A sum of squares for the Ising model in a tilted field on two triangles that share a side

Each site has a spin ½ with Pauli matrices X, Y, Z, and a string is a product of these. Enclose the lowest eigenvalue E₀ of
  (a) H = −Z₁Z₂ − 3Z₁Z₃ − Z₂Z₃ − 3Z₂Z₄ − Z₃Z₄ − X₁ − 4X₂ − 4X₃ − X₄ − 2Z₁ − Z₂ − Z₃ − 2Z₄
  (b) H = −2Z₁Z₂ − 2Z₁Z₃ − 2Z₂Z₃ − 2Z₂Z₄ − 2Z₃Z₄ − 3X₁ − 3X₂ − 3X₃ − 3X₄ − 2Z₁ − 2Z₂ − 2Z₃ − 2Z₄

Bounds are rounded outwards (lower ones down, upper ones up). Unless stated otherwise, percentages come from the rounded numbers as printed.

(a) Giving each term its own lowest eigenvalue, E₀ ≥ −25. The aim is to write the energy as a constant plus squares A†A, whose means cannot be negative. H is unchanged by the site permutation (1 4)(2 3). Average the ground state over the group that this generates, and write ≃ between operators that then have equal means. Then H ≃ −2Z₁Z₂ − 6Z₁Z₃ − Z₂Z₃ − 2X₁ − 8X₂ − 4Z₁ − 2Z₂. In A†A, two strings with real coefficients leave a cross term only if they commute, and a relative factor i reverses that. Take
  A₁ = 4 − 3Z₂Z₄ − 2X₂
    A₁² = 29 − 24Z₂Z₄ − 16X₂ ≃ 29 − 24Z₁Z₃ − 16X₂
  A₂ = 4 − 6X₂ − 4iY₂ − iY₂Z₃
    A₂†A₂ = 69 − 48X₂ − 48Z₂ − 12Z₂Z₃ + 8Z₃ ≃ 69 − 48X₂ − 40Z₂ − 12Z₂Z₃
  A₃ = 2 + Z₃ − 3Z₄ + iY₄
    A₃†A₃ = 15 + 4Z₃ − 12Z₄ − 6Z₃Z₄ − 6X₄ ≃ 15 + 4Z₂ − 12Z₁ − 6Z₁Z₂ − 6X₁
Let W = 3A₁² + A₂†A₂ + 4A₃†A₃, and compare it with the energy term by term:
operator | coefficient in W | in 12H
Z₁Z₂ | 4·(−6) = −24 | −24
Z₁Z₃ | 3·(−24) = −72 | −72
Z₂Z₃ | −12 | −12
X₁ | 4·(−6) = −24 | −24
X₂ | 3·(−16) − 48 = −96 | −96
Z₁ | 4·(−12) = −48 | −48
Z₂ | −40 + 4·4 = −24 | −24
1 | 3·29 + 69 + 4·15 = 216 | 0
So 12H ≃ W − 216. As ⟨W⟩ ≥ 0, E₀ ≥ −18.

For an upper bound, take these blocks side by side (unnormalized, with Z = 1 on ↑):
  7|↑⟩ + |↓⟩ on site 1, with ⟨X₁⟩ = 7/25, ⟨Z₁⟩ = 24/25
  3|↑⟩ + |↓⟩ on site 2, with ⟨X₂⟩ = 3/5, ⟨Z₂⟩ = 4/5
  3|↑⟩ + |↓⟩ on site 3, with ⟨X₃⟩ = 3/5, ⟨Z₃⟩ = 4/5
  7|↑⟩ + |↓⟩ on site 4, with ⟨X₄⟩ = 7/25, ⟨Z₄⟩ = 24/25
A term's mean is the product of its parts' means in the blocks. This gives ⟨H⟩ = −(24/25)·(4/5) − 3·(24/25)·(4/5) − (4/5)·(4/5) − 3·(4/5)·(24/25) − (4/5)·(24/25) − 7/25 − 4·(3/5) − 4·(3/5) − 7/25 − 2·(24/25) − 4/5 − 4/5 − 2·(24/25) = −17.584.

Hence −18 ≤ E₀ ≤ −17.584, a gap of 2.4% of the trial energy's depth below the spectrum's mean (at 0). Numerically (uncertified) E₀ ≈ −17.6604, so the lower bound has 82% of the slack. Of the unrounded lower bound's slack in the ground state, in shares rounded to add up, the squares in turn hold 34%, 16%, 50%.

(b) Term by term, E₀ ≥ −30. H is unchanged by the site permutations (1 4) and (2 3). Average the ground state over the group that these generate, and write ≃ between operators that then have equal means. Then H ≃ −8Z₁Z₂ − 2Z₂Z₃ − 6X₁ − 6X₂ − 4Z₁ − 4Z₂. Take
  A₁ = 11 − 2Z₂Z₃ − 5X₂ − 8Z₂ + 2iY₁ − 2iY₁Z₂
    A₁†A₁ = 222 − 44Z₂Z₃ − 110X₂ − 184Z₂ + 32Z₃ + 20Y₁Y₂ ≃ 222 − 44Z₂Z₃ − 110X₂ − 152Z₂ + 20Y₁Y₂
  A₂ = 2 + 4Z₃ − 6Z₄ − iY₃ + 3iY₄
    A₂†A₂ = 66 + 16Z₃ − 24Z₄ − 48Z₃Z₄ − 8X₃ − 36X₄ − 6Y₃Y₄ ≃ 66 + 16Z₂ − 24Z₁ − 48Z₁Z₂ − 8X₂ − 36X₁ − 6Y₁Y₂
Let W = A₁†A₁ + 4A₂†A₂:
operator | in W | in 24H
Z₁Z₂ | 4·(−48) = −192 | −192
Z₂Z₃ | −44 | −48
X₁ | 4·(−36) = −144 | −144
X₂ | −110 + 4·(−8) = −142 | −144
Z₁ | 4·(−24) = −96 | −96
Z₂ | −152 + 4·16 = −88 | −96
Y₁Y₂ | 20 + 4·(−6) = −4 | 0
1 | 222 + 4·66 = 486 | 0
So 24H ≃ W − 486 − 4Z₂Z₃ − 2X₂ − 8Z₂ + 4Y₁Y₂. As ⟨W⟩ ≥ 0 and no string's mean exceeds 1 in size, E₀ ≥ (−486 − 4 − 2 − 8 − 4)/24 = −21.

For an upper bound, take these blocks side by side:
  4|↑⟩ + |↓⟩ on site 1, with ⟨X₁⟩ = 8/17, ⟨Z₁⟩ = 15/17
  5|↑⟩ + |↓⟩ on site 2, with ⟨X₂⟩ = 5/13, ⟨Z₂⟩ = 12/13
  5|↑⟩ + |↓⟩ on site 3, with ⟨X₃⟩ = 5/13, ⟨Z₃⟩ = 12/13
  4|↑⟩ + |↓⟩ on site 4, with ⟨X₄⟩ = 8/17, ⟨Z₄⟩ = 15/17
This gives ⟨H⟩ = −2·(15/17)·(12/13) − 2·(15/17)·(12/13) − 2·(12/13)·(12/13) − 2·(12/13)·(15/17) − 2·(12/13)·(15/17) − 3·(8/17) − 3·(5/13) − 3·(5/13) − 3·(8/17) − 2·(15/17) − 2·(12/13) − 2·(12/13) − 2·(15/17) ≤ −20.5729.

Hence −21 ≤ E₀ ≤ −20.5729, a gap of 2.1% of the trial energy's depth below the spectrum's mean (at 0). Numerically E₀ ≈ −20.6031, so the lower bound has 93% of the slack. The squares hold 14%, 20%, and the leftover terms 66%.